When does the tail 1/r⁶ − 1/r⁹ outside a hard core first bind in the s wave? Pointwise and averaged bounds

Take H = −∇² − g v(r) (ħ = 1, mass ½) in the continuum in three dimensions, with v(r) = 1/r⁶ − 1/r⁹ outside a hard core at r = 1, where the wavefunction vanishes. Bound states with ℓ = 0 appear at g = g₁, g₂, …. Write the radial function at zero energy as f/r, and bound g₁ by iterating from f₀ = 1 − 1/r². Compare the start 1 − 1/r⁴, and the case of ℓ = 1.

Bounds are rounded outwards (lower ones down, upper ones up), and Temple's parameter ρ is rounded down. Errors and gaps come from the printed numbers.

Let h = Gf be the bounded solution of −h″ = v f with h(1) = 0. G has a positive kernel and eigenvalues 1/gⱼ, so g₁ lies between the extremes of f/Gf for any positive f (Collatz–Wielandt). Put fₙ₊₁ = Gfₙ.

v f₀ = 1/r⁶ − 1/r⁸ − 1/r⁹ + 1/r¹¹
f₁ = 7/360 − 1/(20r⁴) + 1/(42r⁶) + 1/(56r⁷) − 1/(90r⁹)
f₀/f₁ has an interior minimum just above 44.2 at r ≈ 1.7, and has its maximum, from the slopes, 2/(9/280) = 560/9 ≈ 62.222 at r = 1. Then f₂ and f₃ are found in the same way, but not written out.

G is symmetric, so aᵢ₊ⱼ = ∫₁^∞ v fᵢ fⱼ dr depends only on i + j, and each aₖ/aₖ₊₁ is a Rayleigh quotient above g₁.
a₀ = 1/5 − 2/7 − 1/8 + 1/9 + 1/5 − 1/12 = 43/2520 ≈ 0.01706349
a₁ ≈ 0.0003726744961, a₀/a₁ = 79445080/1735117 ≈ 45.78658
a₂ ≈ 8.153896164×10⁻⁶, a₁/a₂ ≈ 45.70508
a₃ ≈ 1.784343586×10⁻⁷, a₂/a₃ ≈ 45.69690
a₄ ≈ 3.904825061×10⁻⁹, a₃/a₄ ≈ 45.69586

Temple's inequality needs a number ρ ≤ g₂. Here Tr G = ∫₁^∞ r v (1 − 1/r) dr = 9/280 ≈ 0.032143, so g₁ ≤ a₁/a₂ ≤ 45.71 gives g₂ ≥ 1/(9/280 − 1/45.71) ≥ 97.4. With ρ = 97.4, g₁ ≥ (ρaₖ₊₁ − aₖ)/(ρaₖ₊₂ − aₖ₊₁) if the numerator is positive, and k = 0 gives about 0.0192350/0.000421515. The row for fₙ gives the extremes of fₙ₋₁/fₙ, and then Temple's lower and Rayleigh's upper bound from the unrounded moments up to a₂ₙ, each pair with its relative gap.

iterate | least ratio | greatest | gap/g₁ | Temple | Rayleigh | gap/g₁
f₁ | 44.2 | 62.3 | 40% | 45.633 | 45.7051 | 0.16%
f₂ | 45.51 | 46.53 | 2.2% | 45.69495 | 45.69587 | 0.0020%
f₃ | 45.659 | 45.796 | 0.30% | 45.695656 | 45.6956808 | 0.000054%

A validated node count gives 45.69567443 < g₁ < 45.69567444, and g₂ ≈ 232.0. Measured from the middle of that interval, the last step divided the least ratio's error by 5.1 and Rayleigh's by 31. Knowing g₂ ≥ 232 would raise Temple's bound at f₂ to 45.695612, and cut its error from 0.0016% to 0.00014%.

Starting instead from f₀ = 1 − 1/r⁴:
v f₀ = 1/r⁶ − 1/r⁹ − 1/r¹⁰ + 1/r¹³
f₁ = 179/6930 − 1/(20r⁴) + 1/(56r⁷) + 1/(72r⁸) − 1/(132r¹¹)
f₀/f₁ has its minimum 1/(179/6930) = 6930/179 ≈ 38.715 at r = ∞, and has its maximum, from the slopes, 4/(17/360) = 1440/17 ≈ 84.706 at r = 1. Indeed f₀ − (6930/179)f₁ = 5z⁴(1 − z)(134 + 134z + 134z² + 35z³ − 42z⁴ − 42z⁵ − 42z⁶)/716 ≥ 0, with z = 1/r. Then f₂ is found in the same way, but not written out.
a₀ = 1/5 − 1/8 − 2/9 + 1/6 + 1/13 − 1/16 = 317/9360 ≈ 0.03386752
a₁ ≈ 0.00072581710, a₀/a₁ = 211949370/4542301 ≈ 46.66123
a₂ ≈ 0.000015824155, a₁/a₂ ≈ 45.86767
So a₁/a₂ gives g₁ ≤ 45.87, an error of 0.38% instead of 0.021%, and f₁/f₂ lies between 44.0 and 48.7, a gap of 10% instead of 2.2%.

For ℓ = 1, the radial function is f/r², −h″ + 2h′/r = v f with h(1) = 0, and aᵢ₊ⱼ = ∫₁^∞ v fᵢ fⱼ dr/r². From f₀ = 1 − 1/r²:
v f₀ = 1/r⁶ − 1/r⁸ − 1/r⁹ + 1/r¹¹
f₁ = 23/1890 − 1/(28r⁴) + 1/(54r⁶) + 1/(70r⁷) − 1/(108r⁹)
f₀/f₁ has an interior minimum just above 72.6 at r ≈ 1.9, and has its maximum, from the slopes, 2/(19/1260) = 2520/19 ≈ 132.63 at r = 1.
v f₁ = 23/(1890r⁶) − 23/(1890r⁹) − 1/(28r¹⁰) + 1/(54r¹²) + 1/(20r¹³) − 1/(36r¹⁵) − 1/(70r¹⁶) + 1/(108r¹⁸)
f₂ = 5873/36951200 − 23/(52920r⁴) + 23/(132300r⁷) + 1/(2464r⁸) − 1/(7020r¹⁰) − 1/(3080r¹¹) + 1/(7488r¹³) + 1/(16660r¹⁴) − 1/(32832r¹⁶)
f₁/f₂ has an interior minimum just above 76.5 at r ≈ 2.9, and has its maximum, from the slopes, (19/1260)/(1972849/10863652800) = 491450960/5918547 ≈ 83.036 at r = 1.
a₀ = 1/7 − 2/9 − 1/10 + 1/11 + 1/6 − 1/14 = 47/6930 ≈ 0.006782107
a₁ ≈ 0.000085421754, a₀/a₁ ≈ 79.39555
a₂ = 52343/48227429250 ≈ 1.085337×10⁻⁶, a₁/a₂ ≈ 78.70530
a₃ ≈ 1.3814203×10⁻⁸, a₂/a₃ ≈ 78.56673
a₄ ≈ 1.7589939×10⁻¹⁰, a₃/a₄ ≈ 78.53468
Tr G = 3/140 ≈ 0.021429 and g₁ ≤ a₁/a₂ ≤ 78.71 allow ρ = 114. Temple's quotient at f₂ is about (4.89482×10⁻⁷)/(6.23833×10⁻⁹), so the moments give 78.463 ≤ g₁ ≤ 78.535, while f₁/f₂ lies between 76.5 and 83.1. These gaps are 0.092% and 8.4% of the node count's g₁ ≈ 78.52.